Temple and Schur bounds for Ni₄Cu as a bow tie

Site 1 is Cu²⁺ (s = 1/2); sites 2, 3, 4, 5 are Ni²⁺ (s = 1). H = Σ J Sᵢ·Sⱼ over 6 bonds (model values, cm⁻¹):
J = 60 on 1–3, 1–4, 1–5
J = 40 on 1–2
J = 12 on 2–3
J = 9 on 4–5
Bound E(S), the lowest energy of total spin S, and find the ground state's spin.

Bounds are rounded outwards (lower ones down, upper ones up), and the squared elements w and the terms of Schur's sum are rounded up. Errors and differences come from the printed numbers.

With S(…) summing spins, H is H₀ = 12 S₂·S₃ + 9 S₄·S₅ + 60 S₁·S(2,3,4,5) plus V = −20 S₁·S₂. If S(2,3), S(4,5) and S(2,3,4,5) have spins a, b and c, H₀ has Kambe's levels ε = 6 a(a+1) + 4.5 b(b+1) − 30 c(c+1) + 30 S(S+1) − 64.5. Also −20 S₁·S₂ ≥ −20×(1/2)×1 = −10.

By Weyl, a sector's nth level is at least its nth ε − 10; ρ is this bound for n = 2. Its first Kambe state has ⟨H⟩ = η ≥ E, where each bond of V adds J × projection factors × the dot product of the groups it joins. V's squared elements w to other states follow from 6j symbols, and only nonzero ones are listed. Temple gives E ≥ η − Σw/(ρ − η) if η < ρ. The Schur complement gives E ≥ L if L < ρ and Σ w/(ε − 10 − L) ≤ η − L.

S = 7/2, 4 multiplets: (a, b, c) = (2, 2, 4) at ε = −129, (1, 2, 3) at 87, (2, 1, 3) at 93, (2, 2, 3) at 111.
  η = −129 − 20×(1/4)×(−5/2) = −116.5, and ρ = 77.
  To (1, 2, 3) at 87: w = 20²×9/32 = 112.5
  To (2, 2, 3) at 111: w = 20²×9/64 = 56.25
  Temple: E ≥ −116.5 − 168.75/193.5 ≥ −117.373.
  Schur: L = −117.337 works, as 112.5/194.337 + 56.25/218.337 ≤ 0.5789 + 0.2577 = 0.8366 ≤ 0.837.

S = 5/2, 9 multiplets: (a, b, c) = (1, 2, 3) at ε = −123, (2, 1, 3) at −117, (2, 2, 3) at −99, (1, 1, 2) at 39, …
  η = −123 − 20×(1/6)×(−2) = −349/3, between −116.3334 and −116.3333, and ρ = −127.
  To (2, 2, 3) at −99: w = 20²×1/18 < 22.23
  To (0, 2, 2) at 45: w = 20²×7/18 < 155.6
  To (1, 2, 2) at 57: w = 20²×7/72 < 38.89
  To (2, 2, 2) at 81: w = 20²×1/72 < 5.556
  Temple fails, as η ≥ ρ.
  Schur: L = −127.001 works, as 22.23/18.001 + 155.6/162.001 + 38.89/174.001 + 5.556/198.001 ≤ 1.235 + 0.9605 + 0.2236 + 0.0281 = 2.4472 ≤ 10.6676. Only L < ρ stops L from rising, although V doesn't couple the first state to the second.

S = 3/2, 12 multiplets: (a, b, c) = (1, 1, 2) at ε = −111, (0, 2, 2) at −105, (2, 0, 2) at −96, (1, 2, 2) at −93, …
  η = −111 − 20×(1/4)×(−3/2) = −103.5, and ρ = −115.
  To (2, 1, 2) at −87: w = 20²×3/64 = 18.75
  To (0, 1, 1) at −3: w = 20²×5/12 < 166.7
  To (1, 1, 1) at 9: w = 20²×5/64 = 31.25
  To (2, 1, 1) at 33: w = 20²×1/192 < 2.084
  Temple fails, as η ≥ ρ.
  Schur: L = −115.001 works, as 18.75/18.001 + 166.7/102.001 + 31.25/114.001 + 2.084/138.001 ≤ 1.0417 + 1.6343 + 0.2742 + 0.0152 = 2.9654 ≤ 11.501. Only L < ρ stops L from rising, although V doesn't couple the first state to the second.

Diagonalization certifies −117.3067 ≤ E(7/2) ≤ −117.3066. Errors from that upper end, relative to η − E ≈ −116.5 + 117.3066 = 0.8066, with Schur and Ritz keeping the lowest Kambe states exactly:
  Weyl: ≥ −139 (2689%)
  Temple: ≥ −117.373 (8.2%)
  1 state: ≥ −117.337 (3.8%), ≤ −116.5 (100%)
  2 to 3 states: ≥ −117.3095 (0.36%), ≤ −117.065 (30%)

For other spins Weyl gives E(1/2) ≥ −103 from (0, 1, 1), E(9/2) ≥ 131 from (2, 2, 4). That leaves S = 5/2 and 7/2 open. With every sector diagonalized, E(5/2) ≤ −118.3452 and any other spin has E ≥ −117.3067, so 5/2 is lowest, by at least 1.0385 cm⁻¹.